Rydberg blockade on a 16-site patch of the honeycomb lattice, at detuning Δ = 0

16 atoms sit on a triangular grid of spacing 1 (dots are empty):
 1   .   .   .   .
   2   3   .   .   .
 4   .   5   6   .
   7   8   .   9  10
11   .  12  13   .
  14  15   .   .   .
16   .   .   .   .
A radius of 1.3 blockades 18 pairs: 1–2, 2–3, 2–4, 3–5, 4–7, 5–6, 5–8, 6–9, 7–8, 7–11, 8–12, 9–10, 9–13, 11–14, 12–13, 12–15, 14–15, 14–16. No such pair may be doubly excited. In units of half the Rabi frequency, H = −Σ σˣᵢ − Δk on the allowed configurations, where k counts excited atoms and Δ = 0. Bound the lowest energy E₀.

Bounds, including those on Hψ/ψ, ⟨k⟩ and the cliques' levels, are rounded outwards (lower ones down, upper ones up). Widths come from the printed bounds.

Keeping the blockade only inside the cliques {1,2}, {3,5}, {4,7}, {6}, {8}, {9,10}, {11}, {12,13}, {14,16}, {15} enlarges the space, which can only lower the energy. Each clique is then a superatom whose drive grows as √size, with lowest level −√2 > −1.415 and −√1 = −1, so E₀ ≥ −6×1.415 − 4×1 = −12.49.

Off-diagonal elements are ≤ 0, so E₀ ≥ min Hψ/ψ for any ψ > 0 (Barta). The N(k) configurations with k excitations leave at most F(k) atoms free to be excited. Take ψ = 0.79ᵏ. Then Hψ/ψ (last column) is lowest for an excited set that leaves the most free:
k | N | such a set | its free atoms | F | −k/0.79 − 0.79F ≥
0 | 1 | {} | {1…16} | 16 | −12.64
1 | 16 | {1} | {3…16} | 14 | −12.33
2 | 102 | {1,3} | {4,6…16} | 12 | −12.02
3 | 335 | {1,3,4} | {6,8…16} | 10 | −11.7
4 | 616 | {1,3,6,10} | {4,7,8,11…16} | 9 | −12.18
5 | 657 | {1,3,4,6,10} | {8,11…16} | 7 | −11.86
6 | 422 | {1,3,4,6,8,10} | {11,13,14,15,16} | 5 | −11.55
7 | 174 | {1,3,4,6,8,10,13} | {11,14,15,16} | 4 | −12.03
8 | 51 | {1,3,4,6,8,10,11,13} | {15,16} | 2 | −11.71
9 | 10 | {1,3,4,6,8,10,11,13,15} | {16} | 1 | −12.19
10 | 1 | {1,3,4,6,8,10,11,13,15,16} | {} | 0 | −12.66
So this ψ gives E₀ ≥ −12.66. From above, ψ = 0.7ᵏ weights the rows by N×0.49ᵏ ≈ 1, 7.84, 24.5, 39.4, 35.5, 18.6, 5.84, 1.18, 0.169, 0.0163, 0.000798. The unrounded weights give ⟨k⟩ ≥ 3.392, so E₀ ≤ −(2/0.7)⟨k⟩ ≤ −9.69.

Now let ψ be any function of k. Barta gives E₀ ≥ −11.89 if every ratio r(k) = ψ(k+1)/ψ(k) has F(k)r(k) ≤ 11.89 − k/r(k−1). Rounding each down:
  r(0) = 11.89/16 → 0.743
  r(1) = (11.89 − 1/0.743)/14 → 0.753
  r(2) = (11.89 − 2/0.753)/12 → 0.769
  r(3) = (11.89 − 3/0.769)/10 → 0.798
  r(4) = (11.89 − 4/0.798)/9 → 0.764
  r(5) = (11.89 − 5/0.764)/7 → 0.763
  r(6) = (11.89 − 6/0.763)/5 → 0.805
  r(7) = (11.89 − 7/0.805)/4 → 0.798
  r(8) = (11.89 − 8/0.798)/2 → 0.932
  r(9) = (11.89 − 9/0.932)/1 → 2.233
and finally 11.89 − 10/2.233 ≈ 7.4 ≥ 0. This is a tridiagonal eigenproblem with squared off-diagonals (k+1)F(k) = 16, 28, 36, 40, 45, 42, 35, 32, 18, 10. Rayleigh's upper bound replaces F(k) by its mean (k+1)N(k+1)/N(k), giving 16, 2²×102/16 ≈ 25.5, 3²×335/102 ≈ 29.6, 4²×616/335 ≈ 29.4, 5²×657/616 ≈ 26.7, 6²×422/657 ≈ 23.1, 7²×174/422 ≈ 20.2, 8²×51/174 ≈ 18.8, 9²×10/51 ≈ 15.9, 10²×1/10 ≈ 10.0.

Or each excited atom brings its own factor:
atoms | neighbours | factor | true occupation ≈
1, 10, 16 | 1: {2} | 0.86 | 0.46
3, 4, 6, 11, 13, 15 | 3: {2,5} | 0.86 | 0.42
2, 9, 14 | 2: {1,3,4} | 0.51 | 0.02
5, 7, 12 | 5: {3,6,8} | 0.51 | 0.03
8 | 8: {5,7,12} | 0.86 | 0.38
Of the 2385 configurations, none is worse than the first of these three:
  {2,5,7,9,12,14} excited, none free: −6/0.51 ≥ −11.765
  none excited, all free: −10×0.86 − 6×0.51 ≥ −11.660
  {1,3,4,6,8,10,11,13,15,16} excited, none free: −10/0.86 ≥ −11.628
So E₀ ≥ −11.765, against −12.66 with one factor.

Barta's and Rayleigh's bounds, each optimized separately, with parameters counted after symmetry and widths relative to the 10.3229 that driving provably gains:
  ψ(k), from the two tridiagonal eigenvalues (10 parameters): [−11.8807, −9.7403], 21%
  a factor per excited atom (5 parameters): [−11.6620, −10.3067], 13%
  × a function of k (14 parameters): [−11.1185, −10.3112], 7.8%
  × a factor per free atom (18 parameters, 0.1 s): [−10.4568, −10.3219], 1.3%
  × pair factors at distance 2 in the blockade graph (23 parameters, 0.2 s): [−10.3772, −10.3223], 0.53%
  eigenvector (all 2385 configurations): [−10.3230, −10.3229]

Eigenvectors also give E₀ ≥ −9.3089 at Δ = −0.25 and −11.5274 at 0.25. By concavity in Δ, the ground state's ⟨k⟩ lies between 4(10.3229 − 9.3089) = 4.056 and 4(11.5274 − 10.3229) = 4.818.